Bose–Bose mixture on the kagome lattice at filling 1 + 1

Each site of the infinite kagome lattice (corner-sharing triangles) holds any number of bosons a and b, with n = n_a + n_b. A site has 4 neighbours.
H = −Σ_⟨ij⟩ K_ij + Σ u_i, with K_ij = a_i†a_j + b_i†b_j + h.c. and u = 10n_a(n_a − 1) + 10n_b(n_b − 1) + 5n_a n_b.
Bound e, the lowest energy per site at mean density ⟨n_a⟩ = 1 and ⟨n_b⟩ = 1.

Bounds and percentage ranges are rounded outwards (lower ends down, upper ends up). Gaps and other percentages come from the printed numbers.

Anderson's bound writes H as a sum of overlapping cluster Hamiltonians h, each at least its lowest level. A chemical potential handles the density: replacing u by v = u − 6.3n shifts e by −12.6. Each h conserves N = Σ n, so small N can be diagonalized (levels at or near the minimum are rounded down, to certified floors). For the tail of large N, h is bounded by a sum of one-site floors, since ±K_ij ≤ n_i + n_j, and minimizing over the composition gives u ≥ (25/4)n² − 10n.
A bond has h = −K₁₂ + ¼(v₁ + v₂). On |ab, ab⟩, |a², b²⟩, |ab², a⟩, |a²b, b⟩, |a²b², 0⟩ (symmetrized) it is [−3.8, 0, −2, −2, 0; 0, 3.7, −√2, −√2, 0; −2, −√2, 1.2, 0, −√2; −2, −√2, 0, 1.2, −√2; 0, 0, −√2, −√2, 8.7]. For N = 0…4 the lowest levels, with their (N_a, N_b), are 0, −2.575 (1, 0), −4.62 (1, 1), −5.199 (2, 1), −5.2101 (2, 2). For whole n the floor is 1.5625n² − 5.075n ≥ 2.7n − 9.3 on each end, so h ≥ 2.7N − 18.6, which is at least −5.1 from N = 5 on. So e ≥ 12.6 + 2 × (−5.2101) ≥ 2.179.

For the star of bonds around a site, let h be 0.72u − 9.45n at the centre, plus the mean of 0.28u − 2.05n − 2K over its 4 neighbours. For N = 0…13 the lowest levels, with their (N_a, N_b), are 0, −9.561 (1, 0), −15.66 (1, 1), −16.523 (2, 1), −17.324 (2, 2), −17.968 (3, 2), −18.529 (3, 3), −18.903 (4, 3), −19.192 (4, 4), −19.277 (5, 4), −19.2949 (5, 5), −18.626 (6, 5), −17.882 (6, 6), −16.862 (7, 6), and none is below −15.758 from there to N = 17. For whole n the floor is 4.5n² − 18.65n ≥ 2n − 23.3 on the centre and 0.4375n² − 1.7125n ≥ 2n − 7.85 on each of 4 tips, so h ≥ 2N − 54.7, which is at least −18.7 from N = 18 on. The stars add up to H with u replaced by u − 11.5n, so e ≥ 23 − 19.2949 ≥ 3.705.

Trial states bound e from above. The best Gutzwiller product of one-site states that was found has probabilities P(0), P(1), … ≈ 0.001, 0.078, 0.842, 0.077, 0.002, <0.001, … with |⟨a⟩| = 0.48 and |⟨b⟩| = 0.48. From its unrounded amplitudes, on-site energy 6.72 and hopping −1.863 give e ≤ 4.857. Products of clusters of 2 sites, holding 1/4 of the bonds, give 4.726. Those of 3 sites, holding 1/2 of the bonds, give 4.532. A pair gas starts from n = 2 everywhere, with energy 5. Exciting a bond to the normalized first-order correction to its two sites costs Δ = 20, with matrix element τ = 2√2. Let ψ be the square root of a distribution that excites disjoint bonds with weight y² each, y = 0.13. As ψ ≥ 0 and no off-diagonal element of H is positive, other hops can be dropped, and a bond that is excited with probability w adds at most w(Δ − 2τ/y). The monomer–dimer recursion gives w ≥ 0.01514. With 2 bonds per site that adds at most −0.712, so e ≤ 4.288.

In the table, a cluster's bonds first have equal weights within a class, each with its share of its ends. Then each u, n_a, n_b and bond gets its own weight. The chemical potential is optimized for every entry. Sectors up to the listed N are certified one by one, on symmetric states, which hold the lowest level by Perron–Frobenius. A star's rim is the bonds among its tips. An asterisk means that the tail's floor is reached, so a higher N could do better. Gaps from the reweighted bounds to 4.288 are relative to T = 1.32, the size of the retained hopping energy in the pair gas.
clusters | sites | N ≤ | states in the largest sector | e ≥ (equal) | e ≥ (reweighted) | gap | seconds
bonds | 2 | 18 | 50 | 2.179 | 2.179 | 160% | 0.6
pairs of adjacent bonds | 3 | 9 | 162 | 2.902 | 3.051 | 94% | 0.8
triangles | 3 | 9 | 57 | 3.052 | 3.052 | 94% | 0.2
stars | 5 | 18 | 25399 | 3.562 | 3.705 | 44% | 55
stars with their rims | 5 | 14 | 14876 | 3.465* | 3.655* | 48% | 13

Once averaged over the lattice's symmetries, a state has the same ⟨n⟩, ⟨u⟩ and ⟨K⟩ throughout each class, and reweighting exploits that. The optimum of the equally weighted stars has these uncertified averages:
part | averages | its best share of the class's u or K
α: 1 site of degree 4 | ⟨n⟩ = 2.00, ⟨u⟩ = 7.28 | 0.72
β: 4 sites of degree 1 | ⟨n⟩ = 2.00, ⟨u⟩ = 6.13 | 0.28
4 bonds α–β | ⟨K⟩ = 1.57 | 1.00
After reweighting, ⟨u⟩ = 6.83 on sites and ⟨K⟩ = 1.56 on bonds. Leaving the weights of n or of u unoptimized gives 3.624 or 3.562. With all weights free, also making equivalent sites agree on every P(n) up to n = 5 adds nothing visible. At the reweighted optimum (3.705) the 5-site cluster has N = 10. Thus 3.705 ≤ e ≤ 4.288, and the Gutzwiller bound is too high by 43% to 88% of T.

With the hopping scaled by s, using reweighted triangles:
s | e ≥ | Gutzwiller e ≤
1/4 | 4.892 | 5.001
1/2 | 4.544 | 5.001
3/4 | 3.930 | 5.001
5/4 | 1.943 | 4.135
3/2 | 0.645 | 3.069
2 | −2.344 | 0.393
As e is concave in s, the true hopping energy at s = 1 is at least (−2.344 − 4.288)/1 = −6.632 and at most (4.288 − 4.892)/0.75 < −0.805.